Partition function of an Ising antiferromagnet on a random cubic graph

Spins σ = ±1 on sites a to n have H = −ΣJσσ′ over 21 bonds.
J = −1: ad, ag, ak, bh, bi, bj, cd, cf, cj, dm, ej, el, em, fh, fk, gk, gm, hn, il, in, ln
Bound ln Z at kT = 2.

Bounds are rounded outwards (lower ones down, upper ones up), and the gaps between them come from the printed numbers.

As a trial state, keep only the tree ad, ag, bh, bj, cd, ej, el, em, fh, fk, gm, hn, in. Correlations multiply along it, with t = tanh(1/2) = 0.4621, so the other bonds' J⟨σσ⟩ are: ak via gmejbhf, −t⁸; bi via hn, t³; cf via dagmejbh, t⁹; cj via dagme, −t⁶; dm via ag, t³; gk via mejbhf, t⁷; il via nhbje, −t⁶; ln via ejbh, t⁵. Gibbs–Bogoliubov adds (2t³ + t⁵ − 2t⁶ + t⁷ − t⁸ + t⁹)/T to 14 ln 2 + 13 ln cosh(1/2), so ln Z ≥ 11.366. Retuning the tree's correlations gives 11.405, with bh moving most, to −0.60.

If a random tree contains each bond with probability ρ, then H is the mean of tree models with couplings J/ρ, and convexity bounds ln Z from above. With the two trees
ad, ag, bi, bj, cd, cf, cj, dm, ej, fh, gk, in, ln
ak, bh, cf, dm, ej, el, em, fk, gk, gm, hn, il, ln
equally likely, ln Z ≤ 14 ln 2 + 8 ln cosh(1) + 5 ln cosh(1/2) ≤ 13.775. Over all 28,820 spanning trees, ρ is the effective resistance: it runs from about 0.54 on ag to about 0.70 on em. The unrounded values give 13.568.

Any n sites can hold Σρ ≤ n − 1, and within that limit the best ρ evens out |J|/ρ. The densest part is the whole graph, with Σ|J| = 21 for 13 tree bonds. So ln Z ≤ 14 ln 2 + 13 ln cosh(21/26) ≤ 13.551, whatever the signs.

Splitting Z by the relative signs of some spins merges them into one, which feels the sum of their fields. Each line bounds one branch's ln Z with its own best ρ, after any constant ΣJσσ′/T among the merged spins.
a = g: field −d − 2k − m; −1/2 + 13 ln 2 + ln cosh(1) + 11 ln cosh(9/11) ≤ 12.277
a = −g: field −d + m; 1/2 + 13 ln 2 + 11 ln cosh(17/22) + ln cosh(1/2) ≤ 12.633
a = g = d: field −c − 2k − 2m; −1 + 12 ln 2 + 2 ln cosh(1) + 9 ln cosh(5/6) ≤ 11.0041
a = g = −d: field c − 2k; 12 ln 2 + ln cosh(1) + 9 ln cosh(7/9) + ln cosh(1/2) ≤ 11.3569
a = −g = d: field −c; 12 ln 2 + 8 ln cosh(3/4) + 3 ln cosh(1/2) ≤ 10.7443
a = −g = −d: field c + 2m; 1 + 12 ln 2 + ln cosh(1) + 9 ln cosh(7/9) + ln cosh(1/2) ≤ 12.3569
a = g = d = f: field −2c − h − 3k − 2m; −1 + 11 ln 2 + ln cosh(3/2) + 2 ln cosh(1) + 7 ln cosh(6/7) ≤ 10.655
a = g = d = −f: field h − k − 2m; −1 + 11 ln 2 + ln cosh(1) + 7 ln cosh(11/14) + 2 ln cosh(1/2) ≤ 9.268
a = g = −d = f: field −h − 3k; 11 ln 2 + ln cosh(3/2) + 6 ln cosh(3/4) + 3 ln cosh(1/2) ≤ 10.390
a = g = −d = −f: field 2c + h − k; 11 ln 2 + ln cosh(1) + 7 ln cosh(11/14) + 2 ln cosh(1/2) ≤ 10.268
a = −g = d = f: field −2c − h − k; 11 ln 2 + ln cosh(1) + 7 ln cosh(11/14) + 2 ln cosh(1/2) ≤ 10.268
a = −g = d = −f: field h + k; 11 ln 2 + 6 ln cosh(3/4) + 4 ln cosh(1/2) ≤ 9.655
a = −g = −d = f: field −h − k + 2m; 1 + 11 ln 2 + ln cosh(1) + 7 ln cosh(11/14) + 2 ln cosh(1/2) ≤ 11.268
a = −g = −d = −f: field 2c + h + k + 2m; 1 + 11 ln 2 + 2 ln cosh(1) + 7 ln cosh(6/7) + ln cosh(1/2) ≤ 11.920
The table sums Z over these branches and those of further splits, giving each its own retuned tree for the lower bound. The spins are picked greedily for the upper bound, in an untimed search. Gaps are relative to ln Z − 14 ln 2, which by enumeration is 2.310.
spins merged | ln Z ≥ | ln Z ≤ | gap | time
ag | 11.524 | 13.164 | 71% | 0.1 s
agd | 11.626 | 12.959 | 58% | 0.3 s
agdf | 11.696 | 12.867 | 51% | 0.4 s
agdfn | 11.773 | 12.862 | 47% | 0.7 s
agdfni | 11.890 | 12.485 | 26% | 1 s
agdfnih | 11.928 | 12.323 | 17% | 1 s
agdfnihj | 11.983 | 12.267 | 12% | 3 s

Of two rings of 3 bonds, all are frustrated; of two rings of 4 bonds, none is frustrated. Enumeration gives the levels −15 (×2), −13 (×30), −11 (×144), −9 (×426), … and ln Z = 12.014. Bethe's choice ρ = 1 gives 12.226. At other temperatures, without branching, ln Z is bounded as follows.
T | tree ≥ | exact | reweighted ≤
8 | 9.80 | 9.86 | 9.97
4 | 10.11 | 10.33 | 10.74
1 | 16.62 | 17.32 | 22.20
1/2 | 30.83 | 30.96 | 42.72